Is there a bond in the 4fδ state of an electron and the charges 1 and 1/3?

An electron in ℝ³ has H = −½Δ − 1/r_A − 1/(3r_B) in atomic units, with A and B fixed R apart. In ξ = (r_A+r_B)/R and η = (r_B−r_A)/R, the level that becomes 4f in the united atom, 4fδ, has axial angular momentum m = 2, no node in ξ and one node in η. With its energy E(R), does W = E + 1/(3R) have a well, or dip under its limit at infinite R?

Bounds are rounded outwards (lower ones down, upper ones up), with the well's depth rounded down and distances after "good to" up. The percentage comes from the printed numbers.

3dδ and 4fδ never cross, so at large R they end at −1/18 (n = 3 on A) and −1/32 (n = 4 on A), 4fδ with parabolic numbers n₁ = 0, n₂ = 1. There W ≈ −1/32 − 2/R² + 24/R³ (uncertified), which attracts at long range through the n = 4 state's dipole in the field of charge 1/3.

With E = −2p²/R², 2r_Ar_B(H−E) is the sum of X = −∂(ξ²−1)∂ + 4/(ξ²−1) + p²(ξ²−1) − (4/3)Rξ on ξ > 1 and Y = −∂(1−η²)∂ + 4/(1−η²) + p²(1−η²) − (2/3)Rη on |η| < 1. X's lowest eigenvalue α and Y's second β grow with p and cancel at the level, so 4fδ lies above a trial energy exactly when α + β > 0 there. On Laguerre and Legendre series, X and Y are diagonal plus a sum of squares. Dropping the squares beyond a cut gives exact floors under α and β, and zeroing the coefficients beyond it gives ceilings.
An uncertified scan of the curve suggests three distances, and their energies the trial value W = −0.0325, where p² = (1/6)R + 0.01625R²:
R = 20, p² ≈ 9.8333: α ≥ −18.6 and β ≥ 18.8, so α + β ≥ 0.2.
R = 25, p² ≈ 14.323: α ≤ −21.789 and β ≤ 21.770, so α + β ≤ −0.019.
R = 30, p² ≈ 19.625: α ≥ −24.885 and β ≥ 24.908, so α + β ≥ 0.023.
So W is under −0.0325 at 25 but above it at 20 and 30, and has a minimum between. Shorter cuts at N Laguerre and L Legendre terms show how many that takes:
N | L | W(20) ≥ | W(25) ≤ | W(30) ≥ | well? | time
2 | 3 | −0.043118 | −0.029271 | −0.072662 | undecided | 8 ms
2 | 5 | −0.033759 | −0.032239 | −0.039404 | undecided | 8 ms
2 | 7 | −0.032204 | −0.032482 | −0.032870 | undecided | 8 ms
3 | 9 | −0.031981 | −0.032529 | −0.032475 | yes | 9 ms

Closer triples narrow it. W(26) is at least 1.3×10⁻⁵ under W(25) and 2.6×10⁻⁶ under W(27). W(26.4) is at least 2.0×10⁻⁸ under W(26.2) and 5.6×10⁻⁷ under W(26.6). W(26.3) is at least 4.9×10⁻⁹ under W(26.28) and 1.0×10⁻⁹ under W(26.32). So a minimum lies within 0.02 of 26.3, where W ≤ −0.032544.

Here are more enclosures along 4fδ. The kinetic energy T, and W's slope, which the virial theorem gives as −(W+T)/R from unrounded values, are uncertified.
R | E | W + 1/32 | T | slope
16 | [−0.05108, −0.05107] | [0.00100, 0.00102] | 0.0414 | −0.00070
21 | [−0.04806, −0.04805] | [−0.00094, −0.00092] | 0.0358 | −0.00017
26 | [−0.04537, −0.04536] | [−0.00130, −0.00128] | 0.0327 | −5×10⁻⁶
33 | [−0.04247, −0.04246] | [−0.00112, −0.00110] | 0.0311 | 3.9×10⁻⁵
42 | [−0.03999, −0.03998] | [−0.00081, −0.00079] | 0.0308 | 3.0×10⁻⁵
66 | [−0.03668, −0.03667] | [−0.00038, −0.00036] | 0.0310 | 9.9×10⁻⁶
100 | [−0.03476, −0.03475] | [−0.00018, −0.00016] | 0.0311 | 3.2×10⁻⁶

To cover the gaps between these points, note that the product RE falls as R grows, with slope −T. So a floor under E at R keeps W ≥ −0.0335 inwards as far as (RE + 1/3)/(−0.0335):
E(100) ≥ −0.0348 gives RW ≥ −3.48 + 1/3, good to 94.
E(94) ≥ −0.035 gives RW ≥ −3.29 + 1/3, good to 88.3.
E(88.3) ≥ −0.0353 gives RW ≥ −3.11699 + 1/3, good to 83.1.
E(83.1) ≥ −0.0356 gives RW ≥ −2.95836 + 1/3, good to 78.4.
E(78.4) ≥ −0.0358 gives RW ≥ −2.80672 + 1/3, good to 73.9.
E(73.9) ≥ −0.0361 gives RW ≥ −2.66779 + 1/3, good to 69.7.
E(69.7) ≥ −0.0364 gives RW ≥ −2.53708 + 1/3, good to 65.8.
E(65.8) ≥ −0.0367 gives RW ≥ −2.41486 + 1/3, good to 62.2.
E(62.2) ≥ −0.0371 gives RW ≥ −2.30762 + 1/3, good to 59.
E(59) ≥ −0.0374 gives RW ≥ −2.2066 + 1/3, good to 56.
In all, 48 steps reach 0, the shortest 0.67 long at R = 23.9. W ≥ −0.0328 takes 101 steps (0.7 s). W ≥ −0.03258 takes 265 steps (1.9 s).

So the least W for R ≤ 100 is in [−0.03258, −0.032544], a gap of 2.8% of the depth 0.00129 that comes next. 4fδ is bound by at least 0.00129 hartree (0.035 eV) against −1/32. Multiplying both charges by t, at R/t, multiplies E by t² and the repulsion by t³, so it stays bound for t < 1 + 0.00129×26.3/(1/3), which is at least 1.10.